Lowest energy at 3 flux quanta per cell in an oblique lattice with plane group p2

A spinless charge in the infinite plane has H = (−i∇ − A)² + V, with

V = −0.2 C₁ + 0.1 C₂
C₁ = cos x
C₂ = cos y

The coordinates are the phases bᵢ·r of the cell's reciprocal basis, so ∇² = ∂x² + 0.5∂x∂y + 1.25∂y², with energies in units of ħ²b₁²/2m. Reciprocal vectors G = (h, j) have integer entries, and |G|² = h² + 0.5hj + 1.25j². Lengths are in units of 1/b₁. The field B = curl A is uniform, and B times the cell's area is 2π × 3. Bound the bottom E₀ of the spectrum.

Bounds are rounded outwards (lower ones down, upper ones up) unless marked ≈, and the factors exp(−X/2) and √(1 − exp(−X)) below are rounded up. Percentages come from the printed numbers.

The cell's area is 4π²/√1.1875, so B ≈ 0.52030523, and without V the Landau levels are (2n + 1)B. Term by term, V ≥ v = −(0.2×1 + 0.1×1) = −0.3. Hence E₀ ≥ B + v ≥ 0.220. By the diamagnetic inequality, E₀ is also at least its value with no field, which plane waves put above −0.024. To mix the two, let K = (−i∇ − A)² ≥ B and write H = 0.9K + (0.1K + V). The bracket is at least the bottom of −0.1∇² + V, which plane waves put above −0.141. So E₀ ≥ 0.9B − 0.141 ≥ 0.327, better than either.

Let P project on the lowest Landau level. It turns a wave exp(iG·r) into exp(−X/2) times a unitary, with X = |G|²/2B. These are the waves of V and V²:

wave | G² | sum of coefficients' sizes ≤ | X | exp(−X/2) ≤
C₁ | 1 | 1 | 0.961 | 0.619
C₂ | 1.25 | 1 | 1.201 | 0.549
C₃ = cos(x − y) | 1.75 | 1 | 1.68 | 0.432
C₄ = cos(x + y) | 2.75 | 1 | 2.643 | 0.267
C₅ = cos 2x | 4 | 1 | 3.84 | 0.147
C₆ = cos 2y | 5 | 1 | 4.80 | 0.091

So ‖PVP‖ ≤ 0.2×0.619 + 0.1×0.549 = 0.1787. Each wave leaks out of the level with amplitude √(1 − exp(−X)), so the squared coupling to higher levels is at most (0.2×0.786 + 0.1×0.837)² ≤ 0.0581. It's also at most ‖PV²P‖, and
V² = 0.025 − 0.02 C₃ − 0.02 C₄ + 0.02 C₅ + 0.005 C₆
makes that at most 0.025 + 0.02×0.432 + 0.02×0.267 + 0.02×0.147 + 0.005×0.091 ≤ 0.0424. The two blocks of H are at least B − 0.1787 ≥ 0.3416 and 3B + v ≥ 1.2609. The 2×2 matrix with that diagonal and squared coupling 0.0424 gives E₀ ≥ 0.297, which is no improvement. From above, the level's Gaussian state damps each wave by exp(−X). Centred at (0, 1)π, where C₁ ≈ 1.00 and C₂ ≈ −1.00, it gives E₀ ≤ 0.414.

The unitaries for (1, 0) and (0, 1) commute up to exp(±2πi × 1/3), so they reduce to 3×3 clock and shift matrices, times phases exp(iθ₁) and exp(iθ₂). Now let P keep N levels. At each θ, Ritz's method gives an upper bound. Any E < (2N + 1)B + v is a lower one if no eigenvalue falls below it on subtracting [PV²P − (PVP)²]/[(2N + 1)B + v − E] (Schur). The best state's energy is stationary in θ, so a grid of half-spacing δ misses it by at most ½Σ|V(G)|(|h| + |j|)²δ² ≈ 0.150δ², an allowance that the lower bounds include.

N | (2N + 1)B + v | E₀ ≥ | E₀ ≤ | width/(B − E₀) | allowance for θ | time
1 | 1.26 | 0.373 | 0.388 | 11% | 5.6×10⁻⁵ | 69 ms
2 | 2.30 | 0.3798 | 0.3847 | 3.5% | 5.6×10⁻⁵ | 62 ms
4 | 4.38 | 0.38065 | 0.38089 | 0.17% | 6.3×10⁻⁶ | 90 ms
8 | 8.55 | 0.3806788 | 0.3806855 | 0.0048% | 6.3×10⁻⁶ | 0.1 s

So 0.3806788 ≤ E₀ ≤ 0.3806855, and the lattice lowers the energy by between 0.1396197 and 0.1396265. The lowest level's upper bound alone finds 95% of the proved 0.1396197. At other fields:

flux quanta | B | E₀ | B − E₀
0 | 0 | [−0.024, −0.023] | [0.023, 0.024]
2 | 0.3469 | [0.231, 0.232] | [0.114, 0.116]
3 | 0.52030523 | [0.3806788, 0.3806855] | [0.1396197, 0.1396265]
6 | 1.0406 | [0.852, 0.853] | [0.187, 0.189]